Lowest level of a quantum-well structure with 250 meV barriers

In this cross-section the outer rectangles reach to infinity. The inner columns are 6, 5 and 4 nm wide, and the inner rows, from the top, 8 and 4 nm high.

  1   [2]   3    4    5
  6   [7]   8   [9]  10
 11  [12] [13] [14] [15]
 16  [17]  18   19   20

Brackets mark the well material, with V = 0 and effective mass m = 0.067. Elsewhere V = 250 meV and m = 0.092. Bound the lowest level E of −∇·c∇ + V in the plane, where c = (38.1/m) meV·nm², and its binding energy below the continuum of the quantum wells. Where is the coarse lower bound's slack?

Bounds, including those on the binding energy, are rounded outwards (lower ones down, upper ones up). Gaps and binding energies come from the printed bounds.

In meV and nm, c = 568.7 in the well and 414.1 outside. Motion along any one column or row costs at least that line's one-dimensional lowest level ε.

line | well widths | ε ≥
column 1, 6, 11, 16 | no well | 250
column 2, 7, 12, 17 | unbounded | 0
column 3, 8, 13, 18 | 4 nm | 96.2
column 4, 9, 14, 19 | 12 nm | 23.2
column 5, 10, 15, 20 | 4 nm | 96.2
row 1, 2, 3, 4, 5 | 6 nm | 61
row 6, 7, 8, 9, 10 | 6 nm and 4 nm | 61
row 11, 12, 13, 14, 15 | unbounded | 0
row 16, 17, 18, 19, 20 | 6 nm | 61

The outermost lines put the continuum's edge between 61.0678 and 61.0679. With ε as the potential along the other axis, and the smaller c throughout, the adiabatic bound is E ≥ 43.6 by columns and 40.2 by rows. Hard walls around a 6 nm strip give E ≤ 568.7×π²/36 ≤ 156.0, too high to show binding.

Hersch's method gives each shared border its own number p, and adds p∫ψ² over that border to the energy on one side and −p∫ψ² on the other, which changes nothing in total. Each rectangle then separates into intervals with these Robin coefficients at their ends (c∂ψ/∂n + pψ = 0), and E is at least the lowest rectangle's level. The table gives each interval's two coefficients and its ground state, with rounded constants and coordinates measured within the rectangle, and adds up the exact levels, each rounded down.

rectangle | x ends: ground state | y ends: ground state | level ≥
1 | (open, −280): exp(0.676x) | (−40, open): exp(−0.0966y) | 250 − 189.4 − 3.9 = 56.7
2 | (280, 280): sin(0.328x + 0.59) | (−55, open): exp(−0.0967y) | 61.1 − 5.4 = 55.7
3 | (−280, 35): cosh(0.677(5−x) + 0.13) | (−5, open): exp(−0.0121y) | 250 − 190.0 − 0.1 = 59.9
4 | (−35, 230): sin(0.207(4−x) + 0.36) | (−295, open): exp(−0.712y) | 250 + 17.6 − 210.2 = 57.4
5 | (−230, open): exp(−0.555x) | (−165, open): exp(−0.398y) | 250 − 127.8 − 65.8 = 56.4
6 | (open, −285): exp(0.688x) | (−5, 40): cos(0.0873y + 0.14) | 250 − 196.2 + 3.1 = 56.9
7 | (285, 225): sin(0.317x + 0.56) | (−35, 55): sinh(0.0377(8−y) + 0.41) | 57.1 − 0.9 = 56.2
8 | (−225, −145): cosh(0.561(5−x) − 0.73) | (−160, 5): cosh(0.388(8−y) + 0.031) | 250 − 130.3 − 62.3 = 57.4
9 | (145, 235): cos(0.365x − 0.61) | (−110, 295): sinh(0.184(8−y) + 0.37) | 75.5 − 19.3 = 56.2
10 | (−235, open): exp(−0.567x) | (−155, 165): sinh(0.374(8−y) + 1.7) | 250 − 133.4 − 58.0 = 58.6
11 | (open, −285): exp(0.688x) | (20, 5): cos(0.120y − 0.38) | 250 − 196.2 + 6.0 = 59.8
12 | (285, 75): sin(0.260x + 0.48) | (40, 35): cos(0.178y − 0.38) | 38.4 + 17.9 = 56.3
13 | (−75, 105): sinh(0.113(5−x) + 0.71) | (140, 160): cos(0.334y − 0.64) | −7.3 + 63.3 = 56.0
14 | (−105, 120): sinh(0.177(4−x) + 1.2) | (295, 110): cos(0.363y − 0.96) | −17.9 + 74.7 = 56.8
15 | (−120, open): exp(−0.211x) | (265, 155): cos(0.378y − 0.89) | −25.4 + 81.3 = 55.9
16 | (open, −280): exp(0.676x) | (open, −20): exp(0.0483y) | 250 − 189.4 − 1.0 = 59.6
17 | (280, 245): sin(0.321x + 0.58) | (open, −40): exp(0.0703y) | 58.4 − 2.9 = 55.5
18 | (−245, −5): cosh(0.595(5−x) − 0.020) | (open, −140): exp(0.338y) | 250 − 146.6 − 47.4 = 56.0
19 | (5, 95): cos(0.217x − 0.056) | (open, −295): exp(0.712y) | 250 + 19.5 − 210.2 = 59.3
20 | (−95, open): exp(−0.229x) | (open, −265): exp(0.640y) | 250 − 21.8 − 169.6 = 58.6

Hence E ≥ 55.5, set by rectangle 17. Subdividing tightens this. Each row below uses the optimal p on its grid for the lower bound, and Rayleigh–Ritz with piecewise biquadratic functions for the upper one. Those end in exponential tails.

parts per inner side | per open side | numbers p | lower | upper | gap/binding | time
1 | 1 | 31 | 56.22 | 59.90 | 118% | 8 ms
2 | 2 | 142 | 57.49 | 58.21 | 23% | 30 ms
4 | 4 | 604 | 57.82 | 57.98 | 5.1% | 80 ms
8 | 8 | 2488 | 57.915 | 57.953 | 1.2% | 0.4 s
16 | 17 | 10676 | 57.9411 | 57.9501 | 0.29% | 2.6 s

It binds by 3.1177 to 3.1268 meV (the table divides by the first), where the adiabatic bound allows 17.5 and the certificate 5.6.

With undivided rectangles, the best p makes all 20 levels equal, and their Lagrange multipliers act as probabilities. On the best trial state the 20 inequalities have a total slack of 57.9501 − 56.22 ≈ 1.7. The shares, uncertified, are:

rectangle | multiplier | trial probability | slack
17 | 33.7% | 31.6% | 8.1%
7 | 21.0% | 22.3% | 6.1%
12 | 18.9% | 19.7% | 11.0%
2 | 6.8% | 9.8% | 1.3%
13 | 8.7% | 6.0% | 10.8%
18 | 2.4% | 2.4% | 35.9%
8 | 1.9% | 2.1% | 21.9%
16 | 1.6% | 1.5% | 0.2%
6 | 1.0% | 1.0% | 0.1%
14 | 1.4% | 0.9% | 0.9%
11 | 0.6% | 0.8% | <0.1%
9 | 0.8% | 0.5% | 1.2%
3 | 0.3% | 0.5% | 0.6%
1 | 0.3% | 0.5% | 0.1%
19 | 0.1% | 0.1% | 0.9%
10 | 0.1% | 0.1% | 0.6%
the other four together | 0.4% | 0.2% | 0.3%